Ground state of 7 particles with the inverse-cube repulsion 1/r³ on an oblate spheroid

7 identical classical particles lie on the spheroid ρ² + (z/0.5)² = 1 (ρ is the distance from the z axis). Each of the 21 pairs adds v = 1/r³, with r the straight-line distance. Enclose the lowest energy E₀ over all configurations.

Bounds are rounded outwards (lower ones down, upper ones up). Gaps come from the printed bounds, and shares of the gap are rounded so that they add up.

The tangent in r² at r = 1.53 gives v ≥ 0.69801 − 0.17891r² (rounded outwards). All points lie in a ball of squared radius 1, so Σ_pairs r² ≤ 49, and E₀ ≥ 5.89. A regular 7-gon at ρ = 1 has the distances 0.868, 1.564, 1.95. Unrounded, they give v = 1.53, 0.262, 0.135, so E₀ ≤ 13.49.

The best of 600 numerical descents (point group C6v), with its particles grouped by place on the meridian, and with distances and energies from the unrounded positions:
particles | ρ | z | azimuths φ (°) | nearest r | Σv within
1 | 0 | 0.5 | – | 1.134 | 0
6 | 0.997 | −0.04 | 0 60 120 180 240 300 | 0.997 | 7.60200
Pairs between rows add 4.11865. The total, verified and rounded up, gives E₀ ≤ 11.7207.

Let K(x, x′) = Σ_m K_m(s, s′) cos m(φ − φ′), s being the place on the meridian. If each K_m is a positive semidefinite form in a few functions of s, then Σ_ij K, with i = j included, is a sum of squares. Subtracting it and sharing the one-body terms among the pairs gives E₀ ≥ 21 min [v − 2K(x, x′) + W(x) + W(x′)] with W = −K(x, x)/6. With functions adapted to the trial configuration above, a semidefinite program picks K at sampled positions, and the minimum is then bounded rigorously on small cells that cover all positions. Its dual, the relaxed optimum, is a pair distribution that no configuration need have. The table gives its (uncertified) particle count and mean z in zones cut midway between the rows above, omitting zones with under 0.01 and merging neighbours whose means nearly coincide. Gaps are relative to 7a|v′(a)| = 21.2, with a = 0.997 the median nearest distance.
functions for m = 0, 1, … | relaxed optimum | lower bound | gap | seconds
3 1 | 7 at ≈0 | 5.88 | 28% | 4.9
4 2 1 | 7 at ≈0 | 9.05 | 13% | 4.0
5 3 2 2 1 | 0.67 at 0.5, 6.33 at −0.05 | 11.6273 | 0.44% | 5.1
7 5 4 3 2 2 1 | 0.66 at 0.5, 6.34 at −0.05 | 11.6424 | 0.37% | 7.6
9 7 6 5 5 4 3 2 2 1 1 | 0.65 at 0.5, 6.35 at −0.05 | 11.6740 | 0.22% | 7.8

A harmonic costs nothing on a thin ring where its own sum vanishes. On the trial's largest row, the unrounded angles give Σ_ij cos m(φ − φ′) = 0, 0, 0, 0, 0, 36, 0, 0, 0, 0 for m = 1 to 10. Of the best kernel's gap of 0.0467 (with shares from unrounded values), 70% is the trial's Σ_ij K, led by m = 0 (70%). Passing from sampled positions to whole cells loses 4%, and the rest is pairs above the minimum.

The number n of particles with z > 0.5 cos(7π/32) ≈ 0.387 is 1 in the trial and 0.65 in the best kernel's relaxed optimum. Once n is fixed, pairs with two, one or no particles there can have separate minima. For n = 1 a new kernel gives 6 × 0.6962667 + 15 × 0.5023147 ≥ 11.7123. One more kernel is made for n = 0 and one for n = 2 to 7 together (26 s in all), and each n takes the best bound from any kernel, the earlier ones included:
n | E, at least
0 | 11.7175
1 | 11.7123
2 | 13.0868
3 | 14.2643
4 to 7 | 15.1623
Bounds above 11.7207 rule out all but n = 0 and 1 for a ground state. In all, 11.7123 ≤ E₀ ≤ 11.7207, a gap of 0.040% against the tangent's 28%.